A static Holstein distortion of the Hubbard model on the frustrated diamond chain at n = 1

Spin-½ electrons move on an infinite one-dimensional lattice with sites A, B and C in each cell. Each cell's bonds, with the far end's cell offset in brackets, are of two types:
  α (sides): A–B, A–C, B–A(1), C–A(1), with t = 1
  β (short diagonals): B–C, with t = −1
Coordination numbers are 4 for A, and 3 for B and C.

  H = −Σ_bonds t T_ij + Σ_sites U d_i,

with T_ij = Σ_σ (c†_iσ c_jσ + h.c.), n_i = n_i↑ + n_i↓ and d_i = n_i↑ n_i↓. Here U = 10. There is n = 1 electron per site, and e is the ground-state energy per site. A static distortion adds u n_i to H on B, and subtracts it on C, at an elastic cost Ku² per site, with |u| ≤ 4. For which K does the minimum of Φ = e(u) + Ku² provably lie at u ≠ 0, and where?

Bounds on e, Φ and |u| are rounded outwards (lower ones down, upper ones up), and the limits on K down. Gaps come from the printed numbers.

Lower bounds come from Anderson's argument. In a symmetry-averaged state equivalent terms have equal means, so one cell of H − μ Σ n_i has the same mean as any cluster operator h with the same total coefficient for each type of term. That mean is at least the lowest level of h over all particle numbers. The equivalent sites are B ~ C. At u ≠ 0 only the symmetries that keep the distortion count, so some types split. The coefficients are optimized on the sites A0 B0 C0 A1, and then on B0 C0 A1 B1 C1 A2 B2 C2, there with T_ij and S_i·S_j allowed on further pairs (S_i the spin at i), in 12 s a point. Sites are named by position, so B1 is site B of cell 1. Upper bounds are from matrix-product states of bond dimension up to 56. The gap between the two is given relative to the energy 0.3161 that the undistorted trial state gains over uncorrelated sites, filled at random so as to minimize just the on-site terms. These have energy 0.

At u = 0, with sites numbered from 1 as listed, the coefficients on four sites, at μ = 7, round to
  h = −4(T_12 + T_13 + T_24 + T_34)/4 + T_23 + 10(d_1 + d_4)/2 + 20(d_2 + d_3)/2 − 7(n_1 + n_4)/2 − 14(n_2 + n_3)/2.
With 0, 1, 2, … electrons the lowest levels are about 0.00, −8.00, −15.11, −19.26, −22.388, −22.00, −20.91, −17.11, −12.00. The proved minimum gives e ≥ [−22.3883 + 7 × 3]/3 ≥ −0.4628.

At u = 2, the coefficients on four sites, at μ = 6.54, round to
  h = −2(T_12 + T_24)/2 − 2(T_13 + T_34)/2 + T_23 + 10(d_1 + d_4)/2 + 10 d_2 + 10 d_3 − 4.54 n_2 − 8.54 n_3 − 6.54(n_1 + n_4)/2.
The levels are about 0.00, −8.99, −14.45, −18.32, −21.086, −20.77, −19.41, −15.59, −9.24. The proved minimum gives e ≥ [−21.0856 + 6.54 × 3]/3 ≥ −0.4886.

The table's other lower bounds, including all those on 8 sites, come from separate certificates that are not shown. Unless stated otherwise, what follows uses the better lower bound in each row.
u | lower bound, 4 sites | lower bound, 8 sites | upper bound | gap
0 | −0.4628 | −0.3262 | −0.3161 | 3.2%
0.25 | −0.4632 | −0.3266 | – | –
0.5 | −0.4644 | −0.3278 | −0.3174 | 3.3%
1 | −0.4691 | −0.3323 | −0.3212 | 3.5%
1.5 | −0.4771 | −0.3404 | −0.3280 | 3.9%
2 | −0.4886 | −0.3529 | −0.3382 | 4.7%
2.5 | −0.5039 | −0.3706 | −0.3530 | 5.6%
3 | −0.5236 | −0.3959 | −0.3742 | 6.9%
4 | −0.5847 | −0.4875 | – | –

The lattice distorts if some trial state has Φ below the lower bound at u = 0:
  u = 0.5: −0.3174 is too high
  u = 1: −0.3212 is too high
  u = 1.5: (−0.3262 + 0.3280)/1.5² proves it for K < 0.0008
  u = 2: (−0.3262 + 0.3382)/2² proves it for K < 0.003
  u = 2.5: (−0.3262 + 0.3530)/2.5² proves it for K < 0.004
  u = 3: (−0.3262 + 0.3742)/3² proves it for K < 0.005
So u ≠ 0 for every K < 0.005. The bound from four sites would prove nothing. If the trial energy at u = 0 were exact, the limit would be 0.006.

A symmetry reverses u, and e is concave in u since H is linear in it. So between grid points e lies above the chords of the lower bounds. At K = 0.0043 the best trial state has Φ ≤ −0.3742 + 0.0043 × 3² ≤ −0.3355.
range of u | slope of the chord | Φ is at least | verdict
0 to 0.25 | −0.0016 | −0.3264 | excluded
0.25 to 0.5 | −0.0048 | −0.3268 | excluded
0.5 to 1 | −0.009 | −0.3280 | excluded
1 to 1.5 | −0.0162 | −0.3308 | excluded
1.5 to 2 | −0.025 | −0.3357 | possible
2 to 2.5 | −0.0354 | −0.3438 | possible
2.5 to 3 | −0.0506 | −0.3572 | possible
3 to 4 | −0.0916 | −0.4187 | possible
Solving for the crossings, and rounding outwards, leaves 1.97 ≤ |u| ≤ 4.

At K = 0.0029, u = 3 gives Φ ≤ −0.3481, which leaves 2.29 ≤ |u| ≤ 4. At K = 0.009, u = 0 gives Φ ≤ −0.3161, which leaves |u| ≤ 2.27 or 3.03 ≤ |u| ≤ 4. At K = 0.03, u = 0 gives Φ ≤ −0.3161, which leaves |u| ≤ 0.67.